Two strictly correlated electrons in a dot of 10 squares

In the continuous plane, the density ρ is constant on unit squares, listed with their lowest corners: A (3,0) 0.2, B (2,1) 0.3, C (3,1) 0.3, D (0,2) 0.3, E (1,2) 0.2, F (2,2) 0.1, G (3,2) 0.25, H (1,3) 0.1, J (2,3) 0.1, K (3,3) 0.15. Pairs at distance d repel with w = 1/√(d² + 1). V is the least mean repulsion of any plan, a joint distribution of the 2 positions with density ρ.

Bounds on V are rounded outwards (lower ones down, upper ones up), and the constant κ is rounded up. Gaps come from the printed numbers.

With ∫rρ = (5, 4.35) and ∫r²ρ ≈ 26.23, the mean d² of a pair is at most about 2(26.23 − 43.92/2) = 8.54, which would need a fixed centre of mass. As w is falling and convex in d², V ≥ 0.323.

A plan on cell centres becomes a continuous one, with the same distances, when all particles slide together across their cells. This one gives V ≤ 0.377:
probability | cells | d² | repulsion, rounded
0.1 | AE | 8 | 0.333
0.1 | AF | 5 | 0.408
0.05 | BG | 2 | 0.577
0.1 | BJ | 4 | 0.447
0.15 | BK | 5 | 0.408
0.1 | CD | 10 | 0.302
0.1 | CE | 5 | 0.408
0.1 | CH | 8 | 0.333
0.2 | DG | 9 | 0.316

For a lower bound, take any plan and round each coordinate up or down at random, independently and without bias, to a mesh of spacing h. That adds a variance of h²/6 on average, so if w″ ≤ κ the repulsion rises by at most κh²/6 for each pair and axis, or κh²/3 in all. Here w″ peaks at d² = 1.5, and κ = 0.203 suffices. Whatever the plan, each cell's weight goes equally to its corners, giving node occupations m. So for any potential u on the nodes, the rounded plan costs at least the mesh bound, Σmu + min(repulsion − Σu), minimized over all their configurations. For h = 1, with an optimal u rounded:
y = 0, x = 3, 4: m = 0.05, 0.05; u = 0.086, 0.071
y = 1, x = 2, 3, 4: m = 0.075, 0.2, 0.125; u = 0.178, 0.216, 0.146
y = 2, x = 0, 1, 2, 3, 4: m = 0.075, 0.125, 0.15, 0.2375, 0.1375; u = 0.015, 0.121, 0.252, 0.291, 0.185
y = 3, x = 0, 1, 2, 3, 4: m = 0.075, 0.15, 0.125, 0.15, 0.1; u = 0, 0.107, 0.178, 0.221, 0.146
y = 4, x = 1, 2, 3, 4: m = 0.025, 0.05, 0.0625, 0.0375; u = 0.032, 0.075, 0.09, 0.071
Rounded down, Σmu is 0.3301 and the minimum is 0.0092, with particles at (3, 0) and (3, 3).

Finer meshes, with upper bounds from sliding plans across cells of side h (the best of which stands for V in gap/V), give
h | nodes | mesh bound | κh²/3, rounded up | V ≥ | V ≤ | gap/V | time
1 | 19 | 0.339 | 0.068 | 0.271 | 0.377 | 30% | 0.01 s
1/2 | 57 | 0.3502 | 0.0170 | 0.3332 | 0.3601 | 7.6% | 0.02 s
1/3 | 115 | 0.3520 | 0.0076 | 0.3444 | 0.3566 | 3.4% | 0.04 s
1/4 | 193 | 0.3530 | 0.0043 | 0.3487 | 0.3555 | 1.9% | 0.09 s
1/6 | 409 | 0.35358 | 0.00188 | 0.35170 | 0.35469 | 0.84% | 0.2 s
1/8 | 705 | 0.35377 | 0.00106 | 0.35271 | 0.35441 | 0.48% | 0.6 s

Averages over the finest plan (uncertified):
one electron in | its partner's position | distance
A, around (3.5, 0.5) | (2.4, 2.8) | 2.6
B, around (2.5, 1.5) | (2.8, 3.4) | 2.4
C, around (3.5, 1.5) | (1.2, 2.8) | 2.8
D, around (0.5, 2.5) | (3.3, 2.1) | 2.9
E, around (1.5, 2.5) | (3.8, 1.5) | 2.6
F, around (2.5, 2.5) | (3.2, 0.6) | 2.6
G, around (3.5, 2.5) | (1.1, 1.9) | 2.7
H, around (1.5, 3.5) | (3.1, 1.3) | 2.8
J, around (2.5, 3.5) | (3.0, 1.0) | 2.6
K, around (3.5, 3.5) | (2.4, 1.5) | 2.4